Building Bazley's bound for ¹A′ and ³A′ in LiH₂³⁺ (isosceles triangle with apex angle 120°, R = 1.25 bohr)

Two electrons move in the continuum around fixed nuclei: Li and H(2) are each a distance R from H(1), at an angle of 120°, where R = 1.25. In atomic units Ĥ = h₁ + h₂ + 1/r₁₂, with h = −∇²/2 − 3/r_Li − 1/r_H(1) − 1/r_H(2). Energies omit the nuclear repulsion, 1/1.25 + 3/1.25 + 3/2.165 ≈ 4.586. The point group is Cs, with Li at (0.66, 0, 0), H(1) at (−0.52, −0.41, 0) and H(2) at (−1.46, 0.41, 0). In each of the sectors ¹A′ (totally symmetric) and ³A′, the levels are E₀ ≤ E₁ ≤ …, with each multiplet counted once. Which configurations carry the lower bound on E₀?

Bounds are rounded outwards (lower ones down, upper ones up). Gaps and percentages come from the printed numbers.

The states of h below −0.63 are counted by the eigenvalues above 1 of its Birman–Schwinger kernel. Expanding that in 1950 Sturmians, with a bound on the rest, shows that eigenvalue number 30 is at most 0.973, so there are only 29: 19×a′ + 10×a″. Gaussian orbitals |i⟩ approximate those, and 8×a′ + 3×a″ more, marked °, allow for correlation. Bounds on their residuals prove h ≥ Σ eᵢ|i⟩⟨i| − 0.63(1 − P), where P projects on all 40. These are the main ones used below, with their radius about the centre of charge, their mean inverse distance from each kind of centre (which shows where they sit) and their e:

orbital | √⟨r²⟩ | ⟨1/r_Li⟩ | ⟨1/r_H(1)⟩ | ⟨1/r_H(2)⟩ | e
1a′ | 0.844 | 2.98 | 0.84 | 0.47 | −5.792
2a′ | 1.24 | 0.86 | 1.41 | 0.95 | −3.077
3a′ | 1.56 | 0.79 | 0.78 | 0.63 | −2.266
4a′ | 2.1 | 0.80 | 0.53 | 0.40 | −1.917
5a′ | 2.0 | 0.70 | 0.65 | 0.93 | −1.747
7a′ | 2.8 | 0.46 | 0.54 | 0.44 | −1.327
10a′ | 4.1 | 0.40 | 0.31 | 0.25 | −0.979
11a′ | 4.1 | 0.34 | 0.34 | 0.42 | −0.895
20a′° | 2.4 | 1.26 | 0.83 | 0.52 | −0.463
21a′° | 2.8 | 1.00 | 0.66 | 0.84 | −0.381
27a′° | 1.2 | 2.27 | 1.67 | 0.63 | 1.464

Without repulsion a configuration has its bare energy, the sum of its e. A state with an electron outside P is only known to lie above −5.792 − 0.63 = −6.422, a ceiling on every bound from these orbitals. Bazley's projection restores part of the repulsion: by Cauchy–Schwarz, 1/r₁₂ is at least the operator that is (Q r₁₂ Q)⁻¹ on a set Q of configurations and 0 elsewhere, so that replacement lowers every level. A bound is set either by an eigenvalue of the matrix inside Q or by something left outside. Q starts from the lowest configuration. Each later step adds the lowest one outside if that holds the bound down, and otherwise the one that gains most at that step. The first few give a certificate: with their bare energies D on a diagonal and a rounded matrix M ≥ Q r₁₂ Q, completing squares in D + M⁻¹ − x leaves as many negative ones as there are eigenvalues below x. That is done with the exact M⁻¹ and shown rounded, without terms under 0.0005, and rounding M and x can leave it a little below the table's row for the same configurations. The conclusions use each table's last row, and not these short certificates.

¹A′ has 27·28/2 (a′⊗a′) + 13·14/2 (a″⊗a″) = 469 configurations. From above, 256 correlated Gaussians give −9.8751, which leaves 1.7089 to recover from bare (1a′)².

added to Q | its bare energy | bound set by | E₀ ≥ | recovered
(1a′)² | −5.792 − 5.792 = −11.584 | Q's matrix | −10.228 | 79.3%
1a′ 2a′ | −5.792 − 3.077 = −8.869 | Q's matrix | −10.207 | 80.6%
1a′ 4a′ | −5.792 − 1.917 = −7.709 | Q's matrix | −10.189 | 81.6%
1a′ 5a′ | −5.792 − 1.747 = −7.539 | Q's matrix | −10.175 | 82.5%
1a′ 27a′° | −5.792 + 1.464 = −4.328 | Q's matrix | −10.165 | 83.0%
1a′ 21a′° | −5.792 − 0.381 = −6.173 | Q's matrix | −10.154 | 83.7%
1a′ 11a′ | −5.792 − 0.895 = −6.687 | Q's matrix | −10.144 | 84.3%
all 469 |  | Q's matrix | −10.014 | 91.9%

For the first three, with x = −10.191:

rows of M | rows of M⁻¹, to four decimals | diagonal of D + M⁻¹ − x
0.738  −0.161  0.156 | 1.4064  0.1314  −0.1076 | 0.0134
−0.161  1.541  −0.223 | 0.1314  0.6733  0.0734 | 1.9953
0.156  −0.223  1.767 | −0.1076  0.0734  0.5847 | 3.0667

The quadratic form is about 3.067(v₃ − 0.035v₁ + 0.024v₂)² + 1.994(v₂ + 0.067v₁)² + 0.0006v₁². Outside Q nothing is below 1a′ 3a′ at −8.058, so E₀ ≥ −10.191, against the table's −10.189.

³A′ has 27·26/2 (a′⊗a′) + 13·12/2 (a″⊗a″) = 429 configurations. From above, 256 correlated Gaussians give −8.1899, which leaves 0.6791 to recover from bare 1a′ 2a′.

added to Q | its bare energy | bound set by | E₀ ≥ | recovered
1a′ 2a′ | −5.792 − 3.077 = −8.869 | Q's matrix | −8.263 | 89.2%
1a′ 5a′ | −5.792 − 1.747 = −7.539 | Q's matrix | −8.252 | 90.9%
2a′ 4a′ | −3.077 − 1.917 = −4.994 | Q's matrix | −8.247 | 91.6%
1a′ 7a′ | −5.792 − 1.327 = −7.119 | Q's matrix | −8.243 | 92.2%
1a′ 4a′ | −5.792 − 1.917 = −7.709 | Q's matrix | −8.240 | 92.6%
2a′ 20a′° | −3.077 − 0.463 = −3.540 | Q's matrix | −8.238 | 92.9%
2a′ 10a′ | −3.077 − 0.979 = −4.056 | Q's matrix | −8.235 | 93.4%
all 429 |  | Q's matrix | −8.208 | 97.3%

For the first three, with x = −8.248:

rows of M | rows of M⁻¹, to four decimals | diagonal of D + M⁻¹ − x
1.651  −0.327  −0.199 | 0.6298  0.0931  0.0471 | 0.0088
−0.327  2.180  0.064 | 0.0931  0.4728  −0.0046 | 1.1818
−0.199  0.064  2.535 | 0.0471  −0.0046  0.3983 | 3.6523

The quadratic form is about 3.652(v₃ + 0.013v₁ − 0.001v₂)² + 1.182(v₂ + 0.079v₁)² + 0.0009v₁². Outside Q nothing is below 1a′ 3a′ at −8.058, so E₀ ≥ −8.248, against the table's −8.247.

Taking out of the full Q every configuration with an orbital of one symmetry lowers the bounds by:

orbitals | ¹A′ | ³A′
a′ | 1.570 (to bare (1a′)²) | 0.661 (to bare 1a′ 2a′)
a″ | 0.019 | 0.002

The full bounds took 31 s. In the vector that attains each (uncertified), the slack comes from the projected repulsion and from replacing h by e. Those two parts reach from the unrounded bound up to that vector's own true energy, and so need not add up to the gap to the Gaussians' upper bound. That gap is also given relative to the ionization energy (the ion's ground energy, from a separate trial function, less this level's upper bound: −5.784 + 9.875 = 4.091 for ¹A′, −5.784 + 8.189 = 2.405 for ³A′).

sector | leading weights | true − projected repulsion | ⟨h₁ + h₂⟩ − bare | gap
¹A′ | (1a′)² 0.975, 1a′ 2a′ 0.011, 1a′ 4a′ 0.0041 | 1.6086 − 1.4762 = 0.1324 | 0.0236 | 0.1389 (3.4%)
³A′ | 1a′ 2a′ 0.979, 1a′ 5a′ 0.0092, 1a′ 4a′ 0.0041 | 0.6357 − 0.6304 = 0.0053 | 0.0141 | 0.0181 (0.75%)